Lehmann's and Ritz's bounds from two functions for a linear rotor in an axial field

(a) A linear rotor has H = L² + V with V = −2 cos θ − (1/4) cos²θ, in units of its rotational constant. E₀ < E₁ < … are its levels among functions of θ alone. Enclose E₀ and E₁ with 2 × 2 matrices.
(b) As in (a), with V = −2 cos θ − (1/2) cos²θ.
(c) As in (a), with V = −2 cos θ − cos²θ.

Bounds, including those on roots, are rounded outwards (lower ones down, upper ones up). Percentage gaps come from the rounded numbers as printed.

(a) Here ∇²ψ = ψ″ + ψ′ cot θ, with weight sin θ. With c = cos θ ∈ [−1, 1], V = −c²/4 − 2c.

Without V, level n is n(n + 1). Since
  V + 9/4 = −c²/4 − 2c + 9/4 = (1 − c)(c/4 + 9/4) ≥ 0
min–max gives E₂ ≥ 6 − 9/4 = 15/4.

Put K = H − 15/4, and take χ₁ = 1 and χ₂ = c. Then Kχ₁ = −c²/4 − 2c − 15/4 and Kχ₂ = −c³/4 − 2c² − 7c/4. Averaging over the normalized measure, ⟨cⁿ⁺²⟩/⟨cⁿ⟩ = (n + 1)/(n + 3) and odd moments vanish, so ⟨c²⟩ = 1/3, ⟨c⁴⟩ = 1/5 and ⟨c⁶⟩ = 1/7. Then
  A₁₁ = (χ₁, Kχ₁) = ⟨−c²/4 − 2c − 15/4⟩ = −1/12 − 15/4 = −23/6
  A₁₂ = (χ₁, Kχ₂) = ⟨−c³/4 − 2c² − 7c/4⟩ = −2/3
  A₂₂ = (χ₂, Kχ₂) = ⟨−c⁴/4 − 2c³ − 7c²/4⟩ = −1/20 − 7/12 = −19/30
  B₁₁ = (Kχ₁, Kχ₁) = ⟨c⁴/16 + c³ + 47c²/8 + 15c + 225/16⟩ = 1/80 + 47/24 + 225/16 = 481/30
  B₁₂ = (Kχ₁, Kχ₂) = ⟨c⁵/16 + c⁴ + 43c³/8 + 11c² + 105c/16⟩ = 1/5 + 11/3 = 58/15
  B₂₂ = (Kχ₂, Kχ₂) = ⟨c⁶/16 + c⁵ + 39c⁴/8 + 7c³ + 49c²/16⟩ = 1/112 + 39/40 + 49/48 = 421/210
and the overlaps are S = [[1, 0], [0, 1/3]]. A is negative definite, with determinant 119/60.

Write E = 15/4 − s. Ritz's det(A + sS) = 0 is 60s² − 344s + 357 = 0, with roots of at least 4.372 and 1.36. Lehmann's det(B + sA) = 0 is 4165s² − 26636s + 36103 = 0, with roots of at most 4.446 and 1.951. The latter is Ritz's method for 1/K on the vectors Kχ, and gives lower bounds on E₀ and E₁, since K has no third negative level.

So −0.696 ≤ E₀ ≤ −0.622 and 1.799 ≤ E₁ ≤ 2.390, gaps of 2.6% and 21% of the numerical spacing. The uncertified numerical values are −0.6642 and 2.1642.

(b) With c = cos θ ∈ [−1, 1], V = −c²/2 − 2c.

Without V, level n is n(n + 1). Since
  V + 5/2 = −c²/2 − 2c + 5/2 = (1 − c)(c/2 + 5/2) ≥ 0
min–max gives E₂ ≥ 6 − 5/2 = 7/2.

Put K = H − 7/2, and take χ₁ = 1 and χ₂ = c. Then Kχ₁ = −c²/2 − 2c − 7/2 and Kχ₂ = −c³/2 − 2c² − 3c/2. Averaging over the normalized measure, ⟨cⁿ⁺²⟩/⟨cⁿ⟩ = (n + 1)/(n + 3) and odd moments vanish, so ⟨c²⟩ = 1/3, ⟨c⁴⟩ = 1/5 and ⟨c⁶⟩ = 1/7. Then
  A₁₁ = (χ₁, Kχ₁) = ⟨−c²/2 − 2c − 7/2⟩ = −1/6 − 7/2 = −11/3
  A₁₂ = (χ₁, Kχ₂) = ⟨−c³/2 − 2c² − 3c/2⟩ = −2/3
  A₂₂ = (χ₂, Kχ₂) = ⟨−c⁴/2 − 2c³ − 3c²/2⟩ = −1/10 − 1/2 = −3/5
  B₁₁ = (Kχ₁, Kχ₁) = ⟨c⁴/4 + 2c³ + 15c²/2 + 14c + 49/4⟩ = 1/20 + 5/2 + 49/4 = 74/5
  B₁₂ = (Kχ₁, Kχ₂) = ⟨c⁵/4 + 2c⁴ + 13c³/2 + 10c² + 21c/4⟩ = 2/5 + 10/3 = 56/15
  B₂₂ = (Kχ₂, Kχ₂) = ⟨c⁶/4 + 2c⁵ + 11c⁴/2 + 6c³ + 9c²/4⟩ = 1/28 + 11/10 + 3/4 = 66/35
and the overlaps are S = [[1, 0], [0, 1/3]]. A is negative definite, with determinant 79/45.

Write E = 7/2 − s. Ritz's det(A + sS) = 0 is 15s² − 82s + 79 = 0, with roots of at least 4.218 and 1.248. Lehmann's det(B + sA) = 0 is 2765s² − 17036s + 22004 = 0, with roots of at most 4.319 and 1.843.

So −0.819 ≤ E₀ ≤ −0.718 and 1.657 ≤ E₁ ≤ 2.252, gaps of 3.6% and 21% of the numerical spacing. The uncertified numerical values are −0.7736 and 2.0413.

(c) With c = cos θ ∈ [−1, 1], V = −c² − 2c.

Without V, level n is n(n + 1). Since
  V + 3 = −c² − 2c + 3 = (1 − c)(c + 3) ≥ 0
min–max gives E₂ ≥ 6 − 3 = 3.

Put K = H − 3, and take χ₁ = 1 and χ₂ = c. Then Kχ₁ = −c² − 2c − 3 and Kχ₂ = −c³ − 2c² − c. Averaging over the normalized measure, ⟨cⁿ⁺²⟩/⟨cⁿ⟩ = (n + 1)/(n + 3) and odd moments vanish, so ⟨c²⟩ = 1/3, ⟨c⁴⟩ = 1/5 and ⟨c⁶⟩ = 1/7. Then
  A₁₁ = (χ₁, Kχ₁) = ⟨−c² − 2c − 3⟩ = −1/3 − 3 = −10/3
  A₁₂ = (χ₁, Kχ₂) = ⟨−c³ − 2c² − c⟩ = −2/3
  A₂₂ = (χ₂, Kχ₂) = ⟨−c⁴ − 2c³ − c²⟩ = −1/5 − 1/3 = −8/15
  B₁₁ = (Kχ₁, Kχ₁) = ⟨c⁴ + 4c³ + 10c² + 12c + 9⟩ = 1/5 + 10/3 + 9 = 188/15
  B₁₂ = (Kχ₁, Kχ₂) = ⟨c⁵ + 4c⁴ + 8c³ + 8c² + 3c⟩ = 4/5 + 8/3 = 52/15
  B₂₂ = (Kχ₂, Kχ₂) = ⟨c⁶ + 4c⁵ + 6c⁴ + 4c³ + c²⟩ = 1/7 + 6/5 + 1/3 = 176/105
and the overlaps are S = [[1, 0], [0, 1/3]]. A is negative definite, with determinant 4/3.

Write E = 3 − s. Ritz's det(A + sS) = 0 is 15s² − 74s + 60 = 0, with roots of at least 3.91 and 1.022. Lehmann's det(B + sA) = 0 is 175s² − 1004s + 1180 = 0, with roots of at most 4.088 and 1.65.

So −1.088 ≤ E₀ ≤ −0.910 and 1.350 ≤ E₁ ≤ 1.978, gaps of 6.4% and 22% of the numerical spacing. The uncertified numerical values are −1.0000 and 1.7953.